# A lower bound that keeps the on-site repulsion, by freezing one spin at a time: the out-of-plane π electrons of the singlet [C]=C=CN

The singlet C₃H₃N (SMILES [C]=C=CN, with its heavy atoms numbered from the left). Bond lengths in Å: C1–C2 1.26; C2–C3 1.35; C3–N 1.33. We keep 4 electrons in 4 atom-centred combinations of RHF/6-31G orbitals, and freeze the other 24. They are 1 = p(C1), 2 = p(C2), 3 = p(C3), 4 = p(N). Only the Coulomb integrals (pp|qq) are kept, and the mean field of the others is included in h.

H = Σ h_pq E_pq + ½ Σ (pq|rs) (E_pq E_rs − δ_qr E_ps), where E_pq = a†_p↑ a_q↑ + a†_p↓ a_q↓. It is defined by these rounded integrals, in units of 10 millihartree, with h_pq = h_qp and (pq|rs) = (qp|rs) = (rs|pq). Any others are zero.
h11 = −77, h22 = −117, h33 = −134, h44 = −155, h12 = −18, h13 = 3, h23 = −16, h24 = 2, h34 = −14
(11|11) = 63, (11|22) = 34, (11|33) = 19, (11|44) = 14, (22|22) = 63, (22|33) = 33, (22|44) = 21, (33|33) = 64, (33|44) = 34, (44|44) = 69

Proved bounds are rounded outwards, gaps and percentages come from the printed bounds, and a number after “at most” is rounded up. Means, estimates and other approximate numbers below are rounded one at a time, so a list of them can miss its exact total in the last digit, and one that shows as zero may just be small.

The aim is to bound the lowest energy E of 4 electrons from below, by an argument whose matrices have only one row for each orbital. Write n1 = E_11, T12 = E_12 + E_21 and so on, and |A|² = A†A.

## A trial state

For an upper bound use a Gutzwiller state ψ. Start from the determinant with these molecular orbitals, given as unnormalized combinations of orbitals 1 to 4:
two electrons in each of (−6, −5, 15, 50) and (15, 25, 17, −1)
Expand it in occupations of the original orbitals, and multiply each term by g_p for every doubly occupied p, with g = (0.6, 0.85, 0.7, 0.65).
Summing exactly over its 36 determinants gives, for the occupations and the main hops,
⟨n1⟩ ≈ 0.45, ⟨n2⟩ ≈ 1.14, ⟨n3⟩ ≈ 0.74, ⟨n4⟩ ≈ 1.67, ⟨T12⟩ ≈ 1.37, ⟨T23⟩ ≈ 1.26, ⟨T34⟩ ≈ 1.23
The one-electron part of H has the mean −587.157 and the repulsion 196.126, both rounded up, so E ≤ −391.03.

## Dropping the fluctuations

Measure the charges from round values near their means, δn = n − (0.5, 1.1, 0.7, 1.7), and let W = ½ Σ (pp|qq) δn_p δn_q, summed over all p and q. Then
H − W = −303.765 − 2.5 n1 − 3.4 n2 − 17.6 n3 − 18.3 n4 − 18 T12 + 3 T13 − 16 T23 + 2 T24 − 14 T34
Call the matrix of this one-electron operator F. Its eigenvalues, rounded down and checked exactly, are −36.09, −21.46, −5.44 and 21.17. The Coulomb matrix (pp|qq) is positive definite, so dropping W and filling the lowest levels gives Onsager's bound, E ≥ −303.765 − 2·36.09 − 2·21.46 = −418.865.

That is about 27.84 below the upper bound, and ⟨W⟩ in ψ accounts for 22.43 of it, because hopping keeps the charges fluctuating:
⟨δn1²⟩ ≈ 0.29, ⟨δn2²⟩ ≈ 0.41, ⟨δn3²⟩ ≈ 0.37, ⟨δn4²⟩ ≈ 0.24

## How much on-site repulsion can be kept

The next argument can handle on-site terms ½ u_p δn_p², so take as much of them out of W as leaves the rest a sum of squares. Then Σ u_p c_p² can't exceed Σ (pp|qq) c_p c_q for any charges c that add up to zero. The tightest limits from moving one charge between two orbitals, along with the tightest for each orbital, are
u1 + u2 ≤ 58, u2 + u3 ≤ 61, u3 + u4 ≤ 65
W is smallest on a pattern of charges near c = (−1, 2, −2, 1), which gives the limit u1 + 4 u2 + 4 u3 + u4 ≤ 236.
Each unit of u_p gains about ½ ⟨δn_p²⟩, and the estimates here use unrounded values. Equal values can go up to about 23.4, for an estimated gain of 15.5. By this estimate, it is better to spend where the fluctuation is largest for its coefficient in these limits. Within the limits from every possible c, we maximize a weighted sum of the √(u_p + ū), where ū is the limit for equal values. We try weighting by the fluctuations, and then by how fast each u_p raises the next argument's bound, and keep the u with the higher bound. Tuning numerically gives
u = (28, 19, 26, 23), with an estimated gain of 15.7.
The δn add up to zero, so eliminate δn4 from W′ = W − ½ Σ u_p δn_p² and complete the square in each of the others in turn. The weights are about 27, 4.9 and 0.60, all positive, so W′ ≥ 0, and dropping it leaves a Hubbard model.

## Freezing one spin at a time

Let z_p = n_p − 1 and s_pσ = 2 a†_pσ a_pσ − 1, which is ±1. Then ½ u_p z_p² = Δ_p (1 + s_p↑ s_p↓), with Δ = u/4. Following Langer and Mattis, give half of this interaction to each spin. The up electrons then move in a potential ±Δ_p that the down electrons set:
K↑ = Σ M_pq (a†_p↑ a_q↑ − ½ δ_pq), with M_pq = f_pq + δ_pq Δ_p s_p↓,
and likewise for K↓. Off the diagonal, f = F. On it, f_pp = F_pp − u_p z̄_p − μ − v_p, where z̄ = z − δn is roughly the mean of z, and μ is a chemical potential, which is tuned, and usually puts zero between the filled and empty eigenvalues of f, or near a half-filled one. The terms v_p z_p are held back to cancel ones that the squares will produce, so v is adjusted to match those, both before and after the squares are rounded. Take
Δ = (7, 4.75, 6.5, 5.75)
z̄ = (−0.5, 0.1, −0.3, 0.7)
μ = −14
v = (4.5, −0.5, 1.3, −4.1)
Then f has the diagonal (21, 9.2, 2.9, −16.3). The constant gains tr F + Σ Δ + ½ Σ u z̄² + μ Σ z, and becomes −303.765 − 41.8 + 24 + 10.4 = −311.165. So
H ≥ K↑ + K↓ − 311.165 + 4.5 z1 − 0.5 z2 + 1.3 z3 − 4.1 z4

For two vectors χ and φ, let C = Σ χ_p a_p↑ and B = Σ (Mφ)_p a_p↑. The s_p↓ commute with every a_q↑, so B†B + BB† is just |Mφ|², and the terms with six fermion operators cancel between these two squares:
|wC + B|² + |wC† − B†|² = w² |χ|² + |Mφ|² + w ([C†, B] + [B†, C])
If the χ and φ run over dual bases, the commutators add up to 4K↑. Since s² = 1, |Mφ|² = φ·Qφ + 2 Σ Δ_p φ_p (fφ)_p s_p↓, where Q = f² + Δ². So, dividing by 4w and adding the two spins,
K↑ + K↓ ≥ −Σ (w |χ|² + φ·Qφ/w)/2 − Σ r_p z_p, with r_p = Δ_p Σ φ_p (fφ)_p/w,
where the unlabelled sums run over the basis, and each member has its own w > 0. Call the first sum the cost. The lower triangle of Q, rounded, is
1: 823
2: −592, 691
3: 360, −276, 512
4: −78, 210, 156, 499

## Choosing the basis

The simplest choice makes χ = φ each orbital in turn, with w = √Q_pp. The cost is then about 28.7 + 26.3 + 22.6 + 22.3 = 99.9, which would give about −411.1 if the terms in z still cancelled. That wastes the off-diagonal part of Q. Replacing the basis vector φ⁽ᵏ⁾ by φ⁽ᵏ⁾ − x φ⁽ʲ⁾, and χ⁽ʲ⁾ by χ⁽ʲ⁾ + x χ⁽ᵏ⁾, keeps the bases dual. To second order it is best at x = Q_jk/(w_j (w_j + w_k)), where it gains Q_jk²/(2 w_j w_k (w_j + w_k)). These are the pairs with a Q_jk that is not rounded to zero, or the twelve largest if there are more, worked out from the unrounded Q.

| j, k | x | estimated gain |
| --- | --- | --- |
| 1, 2 | −0.38 | 4.22 |
| 1, 3 | 0.24 | 1.94 |
| 1, 4 | −0.05 | 0.09 |
| 2, 3 | −0.21 | 1.31 |
| 2, 4 | 0.16 | 0.77 |
| 3, 4 | 0.15 | 0.53 |

No basis can bring the cost below the trace of √Q, which is about 89.7. That is reached when Σ w χχᵀ = √Q, so take the χ from completing squares in √Q, which to first order gives the x above. We choose the basis before the last adjustment of v, and so with a Q slightly different from the one shown. The dual vectors φ form a triangular matrix. Round it to one decimal, move entries below its diagonal by 0.1 where that lowers the cost, and drop those that gain almost nothing. The χ are then the exact duals of the φ, and are shown rounded. Each w is near √(φ·Qφ/|χ|²), and each cost (w |χ|² + φ·Qφ/w)/2 is rounded up.

| φ | χ | φ·Qφ | w | cost |
| --- | --- | --- | --- | --- |
| (1, 0, 0, 0) | (1, −0.5, 0.25, −0.075) | 823 | 25 | 32.94 |
| (0.5, 1, 0, 0) | (0, 1, −0.1, 0.27) | 305.4 | 17 | 18.19 |
| (−0.2, 0.1, 1, 0) | (0, 0, 1, 0.3) | 376.2 | 19 | 20.26 |
| (0, −0.3, −0.3, 1) | (0, 0, 0, 1) | 338.2 | 18 | 18.4 |

They give r ≈ (4.557, −0.551, 1.330, −4.057). Since |z_p| ≤ 1, what is left of Σ (v_p − r_p) z_p is at least −0.19. Hence
E ≥ −311.165 − 32.94 − 18.19 − 20.26 − 18.4 − 0.19 = −401.145
which closes 64% of the gap between Onsager's bound and the upper bound.

## Where the slack is

The lower bound is at most 10.12 below the upper bound. Evaluating each nonnegative part in ψ shows where that slack lies.

| part | slack |
| --- | --- |
| W′, the repulsion that was dropped | 6.75 |
| the squares of the first row | 0.92 |
| the squares of the second row | 0.44 |
| the squares of the third row | 0.72 |
| the squares of the fourth row | 1.06 |
| rounding, and the leftover terms in z | 0.23 |

## Result

So, rounding outwards, −401.15 ≤ E ≤ −391.03 is proved for this Hamiltonian. The window is 10.12 wide (about 101 millihartree). Diagonalizing in floating point gives E ≈ −391.42, which isn't part of the proof.

# The same method for one C–C π bond and one C–H σ bond of vinylcyclopropane with its H6–C1–C2–C3 dihedral at 180°

Vinylcyclopropane (C₅H₈, SMILES C=CC1CC1, with its heavy atoms numbered from the left), with its H6–C1–C2–C3 dihedral at 180°. Bond lengths in Å: C1–C2 1.32; C1–H7 1.08. We keep 4 electrons in 4 atom-centred combinations of RHF/6-31G orbitals, and freeze the other 34. They are 1 = sp(C1→H7), 2 = s(H7), 3 = p(C1), 4 = p(C2). Only the Coulomb integrals (pp|qq) and the larger exchange integrals (pq|pq) are kept, and the mean field of the others is included in h.

H = Σ h_pq E_pq + ½ Σ (pq|rs) (E_pq E_rs − δ_qr E_ps), where E_pq = a†_p↑ a_q↑ + a†_p↓ a_q↓. It is defined by these rounded integrals, in units of 10 millihartree, with h_pq = h_qp and (pq|rs) = (qp|rs) = (rs|pq). Any others are zero.
h11 = −186, h22 = −145, h33 = −166, h44 = −122, h12 = −42, h34 = −16
(11|11) = 81, (11|22) = 50, (11|33) = 60, (11|44) = 32, (22|22) = 82, (22|33) = 37, (22|44) = 23, (33|33) = 59, (33|44) = 33, (44|44) = 62
(13|13) = 7

The aim is to bound the lowest energy E of 4 electrons from below, by an argument whose matrices have only one row for each orbital.

## A trial state

For an upper bound use a Gutzwiller state ψ. Start from the determinant with these molecular orbitals, given as unnormalized combinations of orbitals 1 to 4:
two electrons in each of (25, 22, 0, 0) and (0, 0, 25, 22)
Expand it in occupations of the original orbitals, and multiply each term by g_p for every doubly occupied p, with g = (0.8, 0.85, 0.65, 0.65).
Summing exactly over its 16 determinants gives, for the occupations and the main hops,
⟨n1⟩ ≈ 1.08, ⟨n2⟩ ≈ 0.92, ⟨n3⟩ ≈ 1.08, ⟨n4⟩ ≈ 0.92, ⟨T12⟩ ≈ 1.96, ⟨T13⟩ ≈ 0.00, ⟨T34⟩ ≈ 1.82
The one-electron part of H has the mean −736.995 and the repulsion 257.832, both rounded up, so E ≤ −479.16.

## Dropping the fluctuations

Measure the charges from round values near their means, δn = n − (1.1, 0.9, 1.1, 0.9), and let W = ½ Σ (pp|qq) δn_p δn_q, summed over all p and q. Each exchange integral contributes ½ (pq|pq)(T_pq² − n_p − n_q) to H. Centre its square in the same way, and let
X = 3.5 T13²
Then
H − W − X = −384.73 − 1.1 n1 + 4.2 n2 − 5.1 n3 − 5 n4 − 42 T12 − 16 T34
Its eigenvalues, rounded down and checked exactly, are −40.54, −21.06, 10.95 and 43.63. The Coulomb matrix (pp|qq) is positive definite, so dropping W and X and filling the lowest levels gives Onsager's bound, E ≥ −384.73 − 2·40.54 − 2·21.06 = −507.93.

That is about 28.77 below the upper bound, and ⟨W⟩ in ψ accounts for 20.93 of it, because hopping keeps the charges fluctuating:
⟨δn1²⟩ ≈ 0.40, ⟨δn2²⟩ ≈ 0.40, ⟨δn3²⟩ ≈ 0.30, ⟨δn4²⟩ ≈ 0.30

## How much on-site repulsion can be kept

The next argument can handle on-site terms ½ u_p δn_p², so take as much of them out of W as leaves the rest a sum of squares. Then Σ u_p c_p² can't exceed Σ (pp|qq) c_p c_q for any charges c that add up to zero. The tightest limits from moving one charge between two orbitals, along with the tightest for each orbital, are
u1 + u2 ≤ 63, u1 + u3 ≤ 20, u3 + u4 ≤ 55
W is smallest on a pattern of charges near c = (−3, 0, 4, −1), which gives the limit 9 u1 + 16 u3 + u4 ≤ 223.
Equal values can go up to about 8.4, for an estimated gain of 5.9. Tuning numerically gives
u = (4, 47, 7, 27), with an estimated gain of 15.4.
With these values, the rest of W is smallest on a pattern of charges near c = (2, −1, −2, 1), which gives the limit 4 u1 + u2 + 4 u3 + u4 ≤ 122.
The δn add up to zero, so eliminate δn4 from W′ = W − ½ Σ u_p δn_p² and complete the square in each of the others in turn. The weights are about 24, 2.6 and 0.40, all positive, so W′ ≥ 0, and dropping it leaves a Hubbard model.

## Freezing one spin at a time

Take
Δ = (1, 11.75, 1.75, 6.75)
z̄ = (0.1, −0.1, 0.1, −0.1)
μ = −4
v = (−0.1, 1, −0.2, 0.5)
Then f has the diagonal (2.6, 11.9, −1.6, 1.2). The constant gains tr F + Σ Δ + ½ Σ u z̄² + μ Σ z, and becomes −384.73 − 7 + 21.25 + 0.425 = −370.055. So
H ≥ K↑ + K↓ − 370.055 − 0.1 z1 + z2 − 0.2 z3 + 0.5 z4

The lower triangle of Q, rounded, is
1: 1772
2: −609, 2044
3: 0, 0, 262
4: 0, 0, 6, 303

## Choosing the basis

The simplest choice makes χ = φ each orbital in turn, with w = √Q_pp. The cost is then about 42.1 + 45.2 + 16.2 + 17.4 = 120.9, which would give about −491.0 if the terms in z still cancelled. That wastes the off-diagonal part of Q. These are the pairs with a Q_jk that is not rounded to zero, or the twelve largest if there are more, worked out from the unrounded Q.

| j, k | x | estimated gain |
| --- | --- | --- |
| 1, 2 | −0.17 | 1.12 |
| 3, 4 | 0.01 | 0.00 |

No basis can bring the cost below the trace of √Q, which is about 119.7. That is reached when Σ w χχᵀ = √Q, so take the χ from completing squares in √Q, which to first order gives the x above.

| φ | χ | φ·Qφ | w | cost |
| --- | --- | --- | --- | --- |
| (1, 0, 0, 0) | (1, −0.2, 0, 0) | 1772 | 41 | 42.93 |
| (0.2, 1, 0, 0) | (0, 1, 0, 0) | 1871 | 43 | 43.26 |
| (0, 0, 1, 0) | (0, 0, 1, 0) | 261.6 | 16 | 16.18 |
| (0, 0, 0, 1) | (0, 0, 0, 1) | 303 | 17 | 17.42 |

They give r ≈ (−0.130, 0.956, −0.175, 0.476). Since |z_p| ≤ 1, what is left of Σ (v_p − r_p) z_p is at least −0.13. Hence
E ≥ −370.055 − 42.93 − 43.26 − 16.18 − 17.42 − 0.13 = −489.975
which closes 62% of the gap between Onsager's bound and the upper bound.

## Where the slack is

The lower bound is at most 10.82 below the upper bound.

| part | slack |
| --- | --- |
| W′, the repulsion that was dropped | 5.56 |
| X, the exchange squares | 3.48 |
| the squares of the first row | 0.66 |
| the squares of the second row | 0.18 |
| the squares of the third row | 0.75 |
| the squares of the fourth row | 0.04 |
| rounding, and the leftover terms in z | 0.15 |

## Result

So, rounding outwards, −489.98 ≤ E ≤ −479.16 is proved for this Hamiltonian. The window is 10.82 wide (about 108 millihartree). Diagonalizing in floating point gives E ≈ −479.45, which isn't part of the proof.

# The same method for one C–C π bond and one C–H σ bond of vinylcyclopropane with its H6–C1–C2–C3 dihedral at 115°

Vinylcyclopropane (C₅H₈, SMILES C=CC1CC1, with its heavy atoms numbered from the left), turned about its C1–C2 bond so that the dihedral H6–C1–C2–C3 is 115° (from 180°). Bond lengths in Å: C1–C2 1.32; C1–H7 1.08. We keep 4 electrons in 4 atom-centred combinations of RHF/6-31G orbitals, and freeze the other 34. They are 1 = sp(C1→H7), 2 = s(H7), 3 = p(C1), 4 = p(C2). Only the Coulomb integrals (pp|qq) and the larger exchange integrals (pq|pq) are kept, and the mean field of the others is included in h.

H = Σ h_pq E_pq + ½ Σ (pq|rs) (E_pq E_rs − δ_qr E_ps), where E_pq = a†_p↑ a_q↑ + a†_p↓ a_q↓. It is defined by these rounded integrals, in units of 10 millihartree, with h_pq = h_qp and (pq|rs) = (qp|rs) = (rs|pq). Any others are zero.
h11 = −186, h22 = −145, h33 = −165, h44 = −120, h12 = −41, h13 = 2, h14 = −8, h23 = −8, h24 = 3, h34 = −14
(11|11) = 81, (11|22) = 49, (11|33) = 60, (11|44) = 32, (22|22) = 82, (22|33) = 37, (22|44) = 23, (33|33) = 59, (33|44) = 33, (44|44) = 61
(13|13) = 7

The aim is to bound the lowest energy E of 4 electrons from below, by an argument whose matrices have only one row for each orbital.

## A trial state

For an upper bound use a Gutzwiller state ψ. Start from the determinant with these molecular orbitals, given as unnormalized combinations of orbitals 1 to 4:
two electrons in each of (4, 3, 0, 0) and (0, 0, 3, 4)
Expand it in occupations of the original orbitals, and multiply each term by g_p for every doubly occupied p, with g = (0.7, 1, 1, 0.4).
Summing exactly over its 16 determinants gives, for the occupations and the main hops,
⟨n1⟩ ≈ 1.09, ⟨n2⟩ ≈ 0.91, ⟨n3⟩ ≈ 1.10, ⟨n4⟩ ≈ 0.90, ⟨T12⟩ ≈ 1.96, ⟨T13⟩ ≈ 0.00, ⟨T14⟩ ≈ 0.00, ⟨T23⟩ ≈ 0.00, ⟨T34⟩ ≈ 1.80
The one-electron part of H has the mean −729.724 and the repulsion 258.374, both rounded up, so E ≤ −471.35.

## Dropping the fluctuations

Measure the charges from round values near their means, δn = n − (1.1, 0.9, 1.1, 0.9), and let W = ½ Σ (pp|qq) δn_p δn_q, summed over all p and q. Each exchange integral contributes ½ (pq|pq)(T_pq² − n_p − n_q) to H. Centre its square in the same way, and let
X = 3.5 T13²
Then
H − W − X = −383.335 − 2 n1 + 3.1 n2 − 4.1 n3 − 3.4 n4 − 41 T12 + 2 T13 − 8 T14 − 8 T23 + 3 T24 − 14 T34
Its eigenvalues, rounded down and checked exactly, are −41.8, −16.5, 7.05 and 44.82. The Coulomb matrix (pp|qq) is positive definite, so dropping W and X and filling the lowest levels gives Onsager's bound, E ≥ −383.335 − 2·41.8 − 2·16.5 = −499.935.

That is about 28.59 below the upper bound, and ⟨W⟩ in ψ accounts for 21.09 of it, because hopping keeps the charges fluctuating:
⟨δn1²⟩ ≈ 0.41, ⟨δn2²⟩ ≈ 0.41, ⟨δn3²⟩ ≈ 0.29, ⟨δn4²⟩ ≈ 0.29

## How much on-site repulsion can be kept

The next argument can handle on-site terms ½ u_p δn_p², so take as much of them out of W as leaves the rest a sum of squares. Then Σ u_p c_p² can't exceed Σ (pp|qq) c_p c_q for any charges c that add up to zero. The tightest limits from moving one charge between two orbitals, along with the tightest for each orbital, are
u1 + u2 ≤ 65, u1 + u3 ≤ 20, u3 + u4 ≤ 54
W is smallest on a pattern of charges near c = (−3, 0, 4, −1), which gives the limit 9 u1 + 16 u3 + u4 ≤ 222.
Equal values can go up to about 8.4, for an estimated gain of 5.9. Tuning numerically gives
u = (7, 45, 2, 33), with an estimated gain of 15.7.
With these values, the rest of W is smallest on a pattern of charges near c = (1, −1, −1, 1), which gives the limit u1 + u2 + u3 + u4 ≤ 91.
The δn add up to zero, so eliminate δn4 from W′ = W − ½ Σ u_p δn_p² and complete the square in each of the others in turn. The weights are about 19, 3.1 and 1.1, all positive, so W′ ≥ 0, and dropping it leaves a Hubbard model.

## Freezing one spin at a time

Take
Δ = (1.75, 11.25, 0.5, 8.25)
z̄ = (0.1, −0.1, 0.1, −0.1)
μ = −4
v = (−0.2, 1.5, −0.1, 0.7)
Then f has the diagonal (1.5, 10.1, −0.2, 3.2). The constant gains tr F + Σ Δ + ½ Σ u z̄² + μ Σ z, and becomes −383.335 − 6.4 + 21.75 + 0.435 = −367.55. So
H ≥ K↑ + K↓ − 367.55 − 0.2 z1 + 1.5 z2 − 0.1 z3 + 0.7 z4

The lower triangle of Q, rounded, is
1: 1754
2: −516, 1983
3: 443, −203, 264
4: −189, 480, −82, 347

## Choosing the basis

The simplest choice makes χ = φ each orbital in turn, with w = √Q_pp. The cost is then about 41.9 + 44.5 + 16.3 + 18.6 = 121.3, which would give about −488.9 if the terms in z still cancelled. That wastes the off-diagonal part of Q. These are the pairs with a Q_jk that is not rounded to zero, or the twelve largest if there are more, worked out from the unrounded Q.

| j, k | x | estimated gain |
| --- | --- | --- |
| 1, 2 | −0.14 | 0.82 |
| 1, 3 | 0.18 | 2.47 |
| 1, 4 | −0.07 | 0.38 |
| 2, 3 | −0.08 | 0.47 |
| 2, 4 | 0.17 | 2.20 |
| 3, 4 | −0.14 | 0.32 |

No basis can bring the cost below the trace of √Q, which is about 114.8. That is reached when Σ w χχᵀ = √Q, so take the χ from completing squares in √Q, which to first order gives the x above.

| φ | χ | φ·Qφ | w | cost |
| --- | --- | --- | --- | --- |
| (1, 0, 0, 0) | (1, −0.1, 0.2, −0.04) | 1754.3 | 41 | 42.96 |
| (0.1, 1, 0, 0) | (0, 1, 0, 0.2) | 1897 | 43 | 44.42 |
| (−0.2, 0, 1, 0) | (0, 0, 1, −0.1) | 157.4 | 12 | 12.62 |
| (0, −0.2, 0.1, 1) | (0, 0, 0, 1) | 229 | 15 | 15.14 |

They give r ≈ (−0.152, 1.543, −0.066, 0.660). Since |z_p| ≤ 1, what is left of Σ (v_p − r_p) z_p is at least −0.17. Hence
E ≥ −367.55 − 42.96 − 44.42 − 12.62 − 15.14 − 0.17 = −482.86
which closes 60% of the gap between Onsager's bound and the upper bound.

## Where the slack is

The lower bound is at most 11.51 below the upper bound.

| part | slack |
| --- | --- |
| W′, the repulsion that was dropped | 5.40 |
| X, the exchange squares | 3.47 |
| the squares of the first row | 0.56 |
| the squares of the second row | 0.38 |
| the squares of the third row | 1.10 |
| the squares of the fourth row | 0.42 |
| rounding, and the leftover terms in z | 0.18 |

## Result

So −482.86 ≤ E ≤ −471.35 is proved for this Hamiltonian. The window is 11.51 wide (about 115 millihartree). Diagonalizing in floating point gives E ≈ −471.92, which isn't part of the proof.

# The same method for one C–C π bond and one C–H σ bond of vinylcyclopropane with its H6–C1–C2–C3 dihedral at 100°

Vinylcyclopropane (C₅H₈, SMILES C=CC1CC1, with its heavy atoms numbered from the left), turned about its C1–C2 bond so that the dihedral H6–C1–C2–C3 is 100° (from 180°). Bond lengths in Å: C1–C2 1.32; C1–H7 1.08. We keep 4 electrons in 4 atom-centred combinations of RHF/6-31G orbitals, and freeze the other 34. They are 1 = sp(C1→H7), 2 = s(H7), 3 = p(C1), 4 = p(C2). Only the Coulomb integrals (pp|qq) and the larger exchange integrals (pq|pq) are kept, and the mean field of the others is included in h.

H = Σ h_pq E_pq + ½ Σ (pq|rs) (E_pq E_rs − δ_qr E_ps), where E_pq = a†_p↑ a_q↑ + a†_p↓ a_q↓. It is defined by these rounded integrals, in units of 10 millihartree, with h_pq = h_qp and (pq|rs) = (qp|rs) = (rs|pq). Any others are zero.
h11 = −187, h22 = −145, h33 = −165, h44 = −118, h12 = −41, h13 = 3, h14 = −10, h23 = −10, h24 = 3, h34 = −12
(11|11) = 80, (11|22) = 49, (11|33) = 59, (11|44) = 32, (22|22) = 82, (22|33) = 37, (22|44) = 23, (33|33) = 58, (33|44) = 33, (44|44) = 61
(13|13) = 6

The aim is to bound the lowest energy E of 4 electrons from below, by an argument whose matrices have only one row for each orbital.

## A trial state

For an upper bound use a Gutzwiller state ψ. Start from the determinant with these molecular orbitals, given as unnormalized combinations of orbitals 1 to 4:
two electrons in each of (50, 49, −1, 1) and (−1, 1, 50, 48)
Expand it in occupations of the original orbitals, and multiply each term by g_p for every doubly occupied p, with g = (0.95, 0.75, 0.75, 0.5).
Summing exactly over its 36 determinants gives, for the occupations and the main hops,
⟨n1⟩ ≈ 1.11, ⟨n2⟩ ≈ 0.89, ⟨n3⟩ ≈ 1.13, ⟨n4⟩ ≈ 0.87, ⟨T12⟩ ≈ 1.96, ⟨T13⟩ ≈ −0.08, ⟨T14⟩ ≈ 0.00, ⟨T23⟩ ≈ 0.02, ⟨T34⟩ ≈ 1.77
The one-electron part of H has the mean −727.865 and the repulsion 259.615, both rounded up, so E ≤ −468.25.

## Dropping the fluctuations

Measure the charges from round values near their means, δn = n − (1.1, 0.9, 1.1, 0.9), and let W = ½ Σ (pp|qq) δn_p δn_q, summed over all p and q. Each exchange integral contributes ½ (pq|pq)(T_pq² − n_p − n_q) to H. Centre its square in the same way, and let
X = 3(T13 + 0.1)²
Then
H − W − X = −380.945 − 4.2 n1 + 3.1 n2 − 5.3 n3 − 1.4 n4 − 41 T12 + 2.4 T13 − 10 T14 − 10 T23 + 3 T24 − 12 T34
Its eigenvalues, rounded down and checked exactly, are −43.61, −13.66, 4.41 and 45.05. The Coulomb matrix (pp|qq) is positive definite, so dropping W and X and filling the lowest levels gives Onsager's bound, E ≥ −380.945 − 2·43.61 − 2·13.66 = −495.485.

That is about 27.24 below the upper bound, and ⟨W⟩ in ψ accounts for 20.61 of it, because hopping keeps the charges fluctuating:
⟨δn1²⟩ ≈ 0.41, ⟨δn2²⟩ ≈ 0.41, ⟨δn3²⟩ ≈ 0.28, ⟨δn4²⟩ ≈ 0.28

## How much on-site repulsion can be kept

The next argument can handle on-site terms ½ u_p δn_p², so take as much of them out of W as leaves the rest a sum of squares. Then Σ u_p c_p² can't exceed Σ (pp|qq) c_p c_q for any charges c that add up to zero. The tightest limits from moving one charge between two orbitals, along with the tightest for each orbital, are
u1 + u2 ≤ 64, u1 + u3 ≤ 20, u3 + u4 ≤ 53
W is smallest on a pattern of charges near c = (−3, 0, 4, −1), which gives the limit 9 u1 + 16 u3 + u4 ≤ 221.
Equal values can go up to about 8.4, for an estimated gain of 5.8. Tuning numerically gives
u = (4, 51, 8, 20), with an estimated gain of 15.3.
With these values, the rest of W is smallest on a pattern of charges near c = (2, −1, −2, 1), which gives the limit 4 u1 + u2 + 4 u3 + u4 ≤ 125.
The δn add up to zero, so eliminate δn4 from W′ = W − ½ Σ u_p δn_p² and complete the square in each of the others in turn. The weights are about 27, 1.4 and 0.73, all positive, so W′ ≥ 0, and dropping it leaves a Hubbard model.

## Freezing one spin at a time

Take
Δ = (1, 12.75, 2, 5)
z̄ = (0.1, −0.1, 0.1, −0.1)
μ = −6
v = (−0.2, 1.6, −0.4, 1.1)
Then f has the diagonal (1.6, 12.6, 0.3, 5.5). The constant gains tr F + Σ Δ + ½ Σ u z̄² + μ Σ z, and becomes −380.945 − 7.8 + 20.75 + 0.415 = −367.58. So
H ≥ K↑ + K↓ − 367.58 − 0.2 z1 + 1.6 z2 − 0.4 z3 + 1.1 z4

The lower triangle of Q, rounded, is
1: 1790
2: −636, 2111
3: 535, −263, 254
4: −223, 584, −124, 308

## Choosing the basis

The simplest choice makes χ = φ each orbital in turn, with w = √Q_pp. The cost is then about 42.3 + 45.9 + 15.9 + 17.6 = 121.7, which would give about −489.3 if the terms in z still cancelled. That wastes the off-diagonal part of Q. These are the pairs with a Q_jk that is not rounded to zero, or the twelve largest if there are more, worked out from the unrounded Q.

| j, k | x | estimated gain |
| --- | --- | --- |
| 1, 2 | −0.17 | 1.18 |
| 1, 3 | 0.22 | 3.64 |
| 1, 4 | −0.09 | 0.56 |
| 2, 3 | −0.09 | 0.77 |
| 2, 4 | 0.20 | 3.33 |
| 3, 4 | −0.23 | 0.82 |

No basis can bring the cost below the trace of √Q, which is about 111.1. That is reached when Σ w χχᵀ = √Q, so take the χ from completing squares in √Q, which to first order gives the x above.

| φ | χ | φ·Qφ | w | cost |
| --- | --- | --- | --- | --- |
| (1, 0, 0, 0) | (1, −0.2, 0.2, −0.08) | 1790 | 41 | 44.11 |
| (0.2, 1, 0, 0) | (0, 1, 0, 0.2) | 1928.5 | 43 | 44.79 |
| (−0.2, 0, 1, 0) | (0, 0, 1, −0.2) | 111.64 | 10 | 10.79 |
| (0, −0.2, 0.2, 1) | (0, 0, 0, 1) | 140.8 | 12 | 11.87 |

They give r ≈ (−0.19, 1.63, −0.37, 1.04). Since |z_p| ≤ 1, what is left of Σ (v_p − r_p) z_p is at least −0.13. Hence
E ≥ −367.58 − 44.11 − 44.79 − 10.79 − 11.87 − 0.13 = −479.27
which closes 60% of the gap between Onsager's bound and the upper bound.

## Where the slack is

The lower bound is at most 11.02 below the upper bound.

| part | slack |
| --- | --- |
| W′, the repulsion that was dropped | 5.36 |
| X, the exchange squares | 2.95 |
| the squares of the first row | 0.75 |
| the squares of the second row | 0.66 |
| the squares of the third row | 0.66 |
| the squares of the fourth row | 0.49 |
| rounding, and the leftover terms in z | 0.14 |
| rounding of the total and of the rows above | 0.01 |

## Result

So −479.27 ≤ E ≤ −468.25 is proved for this Hamiltonian. The window is 11.02 wide (about 110 millihartree). Diagonalizing in floating point gives E ≈ −468.98, which isn't part of the proof.